A one-dimensional cluster A₂B₂ with contact forces

The real line holds two bosons A of mass 1 and two bosons B of mass 1. H = Σpᵢ²/2mᵢ + Σgᵢⱼδ(xᵢ − xⱼ) over six pairs (ħ = 1), where g(AA) = −4, g(AB) = −4 and g(BB) = −1. Is A₂B₂ stable, and where is the bottom E of its spectrum?

Decimal bounds, including those on the margin of stability, are rounded outwards (lower ones down, upper ones up). Percentages come from the printed bounds.

A pair of reduced mass μ has the cusp exp(−κ|x|), with κ = −μg: κ(AA) = 4 × 1/2 = 2, κ(AB) = 4 × 1/2 = 2 and κ(BB) = 1 × 1/2 = 1/2. So A₂ is bound at −½ × 2 × 4 = −4, AB is bound at −½ × 2 × 4 = −4 and B₂ is bound at −½ × 1/2 × 1 = −1/4.

Hall–Post: the internal kinetic energy is the sum of the pairs' relative ones with weights (mᵢ + mⱼ)/4, and each weight divides that pair's energy. That gives E ≥ −4/(1/2) − 4 × 4/(1/2) − (1/4)/(1/2) = −81/2 = −40.5000.

Barta: E is at least the least Hψ/ψ of any positive ψ. The product ψ of the six cusps cancels every δ, and decays in each gap at the rate a = Σκ of the pairs spanning it. With vᵢ = −∂ᵢ ln ψ/mᵢ, the four orderings up to reflection have
ordering | a | v | Hψ/ψ = −Σ½mv² | probability
AABB | 6, 8, 9/2 | −6, −2, 7/2, 9/2 | −18 − 2 − 49/8 − 81/8 = −145/4 | 39/137
ABAB | 6, 13/2, 9/2 | −6, −1/2, 2, 9/2 | −18 − 1/8 − 2 − 81/8 = −121/4 | 48/137
ABBA | 6, 13/2, 6 | −6, −1/2, 1/2, 6 | −18 − 1/8 − 1/8 − 18 = −145/4 | 18/137
BAAB | 9/2, 13/2, 9/2 | −9/2, −2, 2, 9/2 | −81/8 − 2 − 2 − 81/8 = −97/4 | 32/137
The least value, in AABB and ABBA, proves E ≥ −145/4 = −36.2500. The probabilities go as 1/Πa, halved for ABBA and BAAB with no separate mirror image, and averaging gives E ≤ −17177/548 ≤ −31.3448.

The v need not be a gradient. Squaring ∂ᵢ + mᵢvᵢ proves E ≥ −max Σ½mv² whenever the separation speeds of two neighbours, before and after their exchange, add up to at least −2g: 8 for AA, 8 for AB and 2 for BB. The optimum rounds to this, with v reversed and negated in mirror images.
ordering | v | Σ½mv²
AABB | −5.7, −1.7, 3.2, 4.2 | 31.63
ABAB | −5.83, −1.09, 2.01, 4.91 | 31.6626
ABBA | −5.6, −0.5, 0.5, 5.6 | 31.61
BAAB | −5.26, −2, 2, 5.26 | 31.6676
In ABAB, for instance, AB has 4.74 + 3.26 = 8 with BAAB, BA has 3.1 + 4.9 = 8 with AABB and AB has 2.9 + 5.1 = 8 with ABBA. Hence E ≥ −31.6676.

For an upper bound, let the rate in a gap depend freely on the two groups that it separates: a = 5.8 for A–AB₂, 4.8 for B–A₂B, 7.7 for A₂–B₂ and 6.7 for AB–AB.
ordering | probability | v | Σ½mv² | contacts Σga
AABB | 0.3013 | −5.8, −1.9, 2.9, 4.8 | 34.35 | −23.2 − 30.8 − 4.8 = −58.8
ABAB | 0.3462 | −5.8, −0.9, 1.9, 4.8 | 30.55 | −23.2 − 26.8 − 19.2 = −69.2
ABBA | 0.1433 | −5.8, −0.9, 0.9, 5.8 | 34.45 | −23.2 − 6.7 − 23.2 = −53.1
BAAB | 0.2092 | −4.8, −1.9, 1.9, 4.8 | 26.65 | −19.2 − 26.8 − 19.2 = −65.2
The unrounded entries give E ≤ −31.4853, and sums of 3, 8 and 24 such functions, with identical particles told apart and then symmetrized, give −31.5247, −31.5478 and −31.5513 (0.99 s).

Against E ≤ −31.5513, relative gaps are 28% for Hall–Post, 15% for Barta and 0.30% for the unrounded v, whose bound is −31.6453 (10 ms). Uncertified, the optimum's multipliers (and the trial state) give probability 0.342 (0.347) to ABAB, 0.319 (0.309) to AABB and 0.189 (0.202) to BAAB, the trial state's three likeliest orderings, while ⟨δ⟩ is 3.20 (3.18) for AA, 3.02 (3.00) for AB and 2.25 (2.33) for BB.

The same bound on the fragments gives thresholds of −16 for B + A₂B, at least −9.8386 for A + AB₂, −8 for AB + AB and −17/4 for A₂ + B₂. So A₂B₂ is stable, by at least 15.5513 and at most 15.6453, against B + A₂B.